Cutting a C₁₄H₁₄ non-Kekulé diradical with one hexagon into fragments: lower bounds in the Hubbard model

The molecule is C₁₄H₁₄, with the SMILES [CH2]c1cccc([CH2])c1C=C(C=C)C=C. Its 14 carbons, numbered in that order, have one π orbital each, and the 14 bonds are 1–2–…–7, 8–9–10–11–12, 13–14, 2–8, 6–8 and 10–13. The Hamiltonian is H = −t Σ hᵢⱼ + U Σ nᵢ↑nᵢ↓, where hᵢⱼ = Σσ (c†ᵢσ cⱼσ + h.c.) hops along a bond. Here t = 1 and U = 2, so energies are in units of t.

We bound E₀, the lowest energy of this finite lattice model with 14 π electrons, using interacting pieces of at most six atoms.

Bounds are rounded outwards (lower ones down, upper ones up), unless marked “about”. Gaps and percentages come from the printed numbers.

From above, the best determinant found, with Sᶻ = 1, gives −10.613 and a matrix-product state of bond dimension 200 gives E₀ ≤ −11.429, with a hopping energy of −16.0. For a lower bound, put xᵢ = nᵢ − 1 and qᵢ = xᵢ²/2. Since Σxᵢ = 0, the on-site terms equal 2Σqᵢ. If H is cut into pieces, E₀ is at least the sum of their lowest eigenvalues, each taken over all electron numbers N and spins S (Anderson's bound).

Start with the hexagons with linking pieces. A linking piece is a bond that those rings miss, with its neighbours if that makes at most six. Each term is shared equally among those of the seven pieces that contain it. Like pieces share a row.

piece | how many | N, S | energy ≥
−h₁₂ − 0.5h₂₃ − (1/3)h₂₈ + 2q₁ + (2/3)q₂ + q₃ + 0.4q₈ | 2 | 4, 1 | −1.715
−0.5(h₂₃ + h₅₆) − (1/3)(h₂₈ + h₆₈) − (h₃₄ + h₄₅) + (2/3)(q₂ + q₆) + q₃ + q₅ + 2q₄ + 0.4q₈ | 1 | 6, 0 | −3.622
−(1/3)(h₂₈ + h₆₈) − 0.5h₈₉ − 0.25h₉,₁₀ + (2/3)(q₂ + q₆) + 0.4q₈ + 0.5(q₉ + q₁₀) | 1 | 5, 1/2 | −1.280
−0.5h₈₉ − 0.25h₉,₁₀ − (1/3)(h₁₀,₁₁ + h₁₀,₁₃) + 0.4q₈ + 0.5(q₉ + q₁₀) + (2/3)(q₁₁ + q₁₃) | 1 | 5, 1/2 | −1.497
−(1/4)h₉,₁₀ − (1/3)(h₁₀,₁₁ + h₁₀,₁₃) − h₁₁,₁₂ + (1/2)(q₉ + q₁₀) + (2/3)(q₁₁ + q₁₃) + 2q₁₂ | 2 | 5, 1/2 | −2.069

So E₀ ≥ −2×1.715 − 3.622 − 1.280 − 1.497 − 2×2.069 = −13.967. The pieces' ground states disagree: ⟨h₁₀,₁₁⟩ is 0.44 in {9, 10, 11, 12, 13} but 1.49 in {9, 10, 11, 13, 14} (the symmetry-averaged trial state has 0.86), and ⟨q₈⟩ is 0.036 in {1, 2, 3, 8} but 0.213 in {2, 6, 8, 9, 10} (the trial state has 0.185). Moving a little of a term to the piece where it contributes the higher energy raises the sum.

The next table tunes the shares, then adds a free-electron piece that spans the whole graph (its minimum is −Σ|one-electron levels|), and then lets overlapping pieces trade terms Sᵢ·Sⱼ, xᵢxⱼ and longer hops that cancel in the sum. A piece that lies inside a larger one is dropped.

pieces | how many | atoms in each | equal | tuned | free piece | trades | gap/hopping energy | seconds
bonds | 14 | 2 | −21.93 | −21.87 | −15.12 | −15.12 | 23% | 1.0
stars (an atom and its neighbours) | 10 | 3–4 | −13.80 | −12.69 | −12.67 | −12.62 | 7.4% | 1.7
connected triples | 18 | 3 | −15.38 | −14.24 | −13.37 | −13.28 | 12% | 3.0
hexagons with linking pieces | 7 | 4–6 | −13.97 | −12.38 | −12.36 | −12.09 | 4.1% | 11
connected sets of four | 26 | 4 | −15.51 | −12.59 | −12.57 | −12.32 | 5.6% | 9.0
bonds with all their neighbours | 10 | 4–6 | −14.04 | −12.43 | −12.41 | −11.99 | 3.5% | 8.6

For the bonds with all their neighbours, the three steps remove 62%, 1% and 16% of the equal shares' gap. Without the free piece, the tuned bonds do worse than simply dropping U, which gives about −17.05.

Here is a whole certificate on the hexagons with linking pieces, with the shares from the column “tuned” rounded. One piece is left with no terms. Copies are images under the symmetries of H. A piece's slack is its mean in the symmetry-averaged trial state less its bound.

piece | copies | N, S | energy ≥ | slack
−h₁₂ − 0.7h₂₃ − 0.6h₂₈ + 2(q₁ + q₂) | 2 | tie, 3 to 5 electrons | −1.978 | 0.121
−0.3(h₂₃ + h₅₆) − (h₃₄ + h₄₅) + 2(q₃ + q₄ + q₅) | 1 | 5, 1/2 | −2.249 | 0.152
−0.4(h₂₈ + h₆₈ + h₉,₁₀) − h₈₉ + 2q₈ + 1.8q₉ + 0.2q₁₀ | 1 | tie, 4 to 6 electrons | −1.921 | 0.339
−0.3h₉,₁₀ − 0.8h₁₀,₁₁ − 0.2h₁₀,₁₃ − h₁₁,₁₂ + 0.1q₉ + 0.9q₁₀ + 2(q₁₁ + q₁₂) | 2 | 5, 1/2 | −2.127 | 0.109

So E₀ ≥ −2×1.978 − 2.249 − 1.921 − 2×2.127 = −12.380. The slacks of all copies add up to 0.951, which is this certificate's gap, and 36% of that lies in the piece on {2, 6, 8, 9, 10}. The best entry in the table of all the cuts gives −11.99 ≤ E₀ ≤ −11.429.